Weighted clusters for the transverse-field Ising antiferromagnet on the star lattice, J = (1, 0.5), h = 0.5

Spins 1/2 with Pauli matrices X, Y, Z sit on the infinite star lattice (3.12²). Its 2D cell has six sites (A1 to A6), and A6(0,−1) is A6 shifted by (0,−1) cells. Each cell's nine bonds form two symmetry classes:
class 1, J₁ = 1: A1–A2, A1–A3, A2–A3, A4–A5, A4–A6, A5–A6 (making triangles)
class 2, J₂ = 0.5: A1–A6(0,−1), A2–A4, A3–A5(−1,0) (making dimers)
H = Σ J ZᵢZⱼ − h Σ Xᵢ counts each bond once, with h = 0.5. Bound the ground-state energy per site, e.

Bounds are rounded outwards (lower ones down, upper ones up). Unless stated otherwise, gaps and percentages come from the printed numbers.

Let z₁, z₂ be the means of ⟨ZZ⟩ over each class and x that of ⟨X⟩ over the sites. Then e = z₁ + 0.25 z₂ − 0.5 x. A site's X term anticommutes with its half of its bonds, of norm 1.25. Their squares add, so e ≥ −√(0.5² + 1.25²) ≥ −1.3463.

Any state bounds e from above. These repeat a unit along the given cell vectors, perhaps with commuting or disjoint gates on top, so that interval arithmetic can evaluate them on the infinite lattice.
optimized unit | repeated by | e ≤
six unentangled spins | (1,0) (0,1) | −0.7307
six spins with 9 commuting gates exp(−iθSᶻSᶻ), one a bond, in local axes | (1,0) (0,1) | −0.7682
one 12-site cluster | (1,0) (1,−2) | −0.7759
two 12-site clusters joined by five 4-site gates | (2,0) (0,2) | −0.7852

For Anderson's cluster bound, spread one cell's total couplings, 6 for z₁, 1.5 for z₂ and −3 for x, over the matching terms in a cluster, to make an operator W. Averaged over its symmetry copies, ⟨W⟩ = 6e in the ground state, so e ≥ λ/6 for its lowest eigenvalue λ. The weights can be tuned, and other terms added with weights that cancel over equivalent places, since neither changes that average. These are six of 39 clusters tried with tuned weights, each the best trade-off of bound and simplicity in its size range, except III, picked as a weaker contrast:
I, A1 with two of its three neighbours and two further sites: A1, A2, A3, A4, A5(−1,0)
II, a class-1 triangle with its three neighbours: A1, A2, A3, A4, A5(−1,0), A6(0,−1)
III, a class-2 bond with its four neighbours: A1, A6(0,−1), A2, A3, A4(0,−1), A5(0,−1)
IV, A1 with its three neighbours and four further sites: A1, A6(0,−1), A2, A3, A4(0,−1), A5(0,−1), A4, A5(−1,0)
V, a class-2 bond with its four neighbours and four further sites: A1, A6(0,−1), A2, A3, A4(0,−1), A5(0,−1), A4, A2(0,−1), A5(−1,0), A3(1,−1)
VI, a class-1 triangle with its three neighbours and six further sites: A1, A2, A3, A4, A5(−1,0), A6(0,−1), A5, A6, A4(−1,0), A4(0,−1), A5(0,−1), A6(−1,0)

The table has certified lower bounds on e, with the number of free weights in brackets. The gap is from a row's best bound to the best trial state's energy, relative to that energy's magnitude, 0.7852.
cluster | sites | bonds by class | equal weights | tuned weights | added pair terms | added three-site terms | gap | seconds
I | 5 | 3+2 | −0.8352 | −0.8119 (3) | −0.8045 (8) | −0.8045 (19) | 2.5% | 0.2
II | 6 | 3+3 | −0.8327 | −0.8045 (1) | none free | none free | 2.5% | 0.2
III | 6 | 6+1 | −0.8698 | −0.8109 (2) | −0.8050 (4) | −0.8045 (6) | 2.5% | 0.3
IV | 8 | 6+3 | −0.8279 | −0.8013 (8) | −0.7992 (28) | −0.7983 (112) | 1.7% | 3
V | 10 | 6+5 | −0.8239 | −0.7989 (4) | −0.7967 (17) | −0.7962 (63) | 1.4% | 3
VI | 12 | 12+3 | −0.8414 | −0.7978 (4) | −0.7966 (11) | not run | 1.5% | 4
On V, tuned weights close 65% of the gap from −0.8239, added pair terms 5.7% and added three-site terms 1.3%.

Number the sites of V from 1 to 10. Each row's terms share its weight evenly.
for | terms | equal weight | mean in a ground state of that W | tuned weight
z₁ | 1–3, 1–4, 2–5, 2–6 | 4 | −0.336 | 4.16
z₁ | 3–4, 5–6 | 2 | −0.292 | 1.84
z₂ | 1–2 | 0.3 | −0.595 | 0.79
z₂ | 3–7, 4–9, 5–8, 6–10 | 1.2 | −0.510 | 0.71
x | 1, 2 | −0.6 | 0.634 | −1.52
x | 3, 4, 5, 6 | −1.2 | 0.683 | −1.41
x | 7, 8, 9, 10 | −1.2 | 0.855 | −0.07
Equal weights let x be 0.634 on site 1 but 0.855 on the equivalent site 7. Tuning gives these two terms the weights −0.76 and −0.018, and both means become 0.683 in a mixture of the tuned W's lowest states. With these rounded weights, interval Cholesky factorization proves W ≥ −4.7931, so e ≥ −0.7989.

That optimum still tells apart operators that the lattice makes equivalent. Added terms equalize the sets (a), (b) and (c) in turn, each the best of up to four tried, using four of the 13 further free weights.
set | added terms | mean just before its turn | weight
(a) | Y₁Y₈, Y₁Y₁₀, Y₂Y₇, Y₂Y₉ | 0.029 | −0.04
(a) | Y₇Y₉, Y₈Y₁₀ | 0.308 | 0.04
(b) | Y₁Y₂ | 0.281 | −0.11
(b) | Y₃Y₇, Y₄Y₉, Y₅Y₈, Y₆Y₁₀ | 0.315 | 0.11
(c) | Z₁Z₅, Z₁Z₆, Z₂Z₃, Z₂Z₄ | 0.238 | −0.07
(c) | Z₁Z₇, Z₁Z₉, Z₂Z₈, Z₂Z₁₀ | 0.209 | 0
(c) | Z₃Z₉, Z₄Z₇, Z₆Z₈, Z₅Z₁₀ | 0.279 | 0.07
The seven earlier weights are now 4.08, 1.92, 0.57, 0.93, −1.31, −1.54, −0.15. With this rounding, W ≥ −4.7848, so e ≥ −0.7975, a gain of 0.0014. With unrounded weights, the three steps bring 71.6%, 15.6% and 12.8% of the gain. The table's −0.7967 comes from a separate certificate, with all 17 free weights tuned to seven decimals.

The best lower bound is the table's entry for V with added three-site terms, whose certificate isn't printed. So −0.7962 ≤ e ≤ −0.7852, which is 0.0545 to 0.0655 below the unentangled state's −0.7307. Diagonalizing 12 sites with periods (1,0) (1,−2) gives an uncertified −0.7973, which the lower bound rules out for the infinite lattice.
uncertified mean | optimum of cluster V | best trial state | difference × coefficient in e
z₁ | −0.3089 | −0.3052 | 0.0037
z₂ | −0.5845 | −0.5283 | 0.0141
x | 0.6824 | 0.6959 | −0.0068
The last column adds up to 0.0110, which is cluster V's gap.

Retuning cluster V, without added terms, at other values of h gives these bounds, beside its uncertified means:
h | e ≥ | z₁ | z₂ | x
0.1 | −0.5961 | −0.33 | −0.96 | 0.24
0.3 | −0.6767 | −0.33 | −0.77 | 0.53
0.7 | −0.9462 | −0.29 | −0.45 | 0.78
0.9 | −1.1091 | −0.26 | −0.35 | 0.84
1.3 | −1.4608 | −0.22 | −0.23 | 0.91
Used as a trial state at another h, the original ground state has energy e + (−x)(h − 0.5), which can't be below that row's bound. Since e ≤ −0.7852, h = 0.7 gives x ≤ (−0.9462 + 0.7852)/(−0.2) ≤ 0.805 and h = 0.3 gives x ≥ (−0.6767 + 0.7852)/0.2 ≥ 0.542.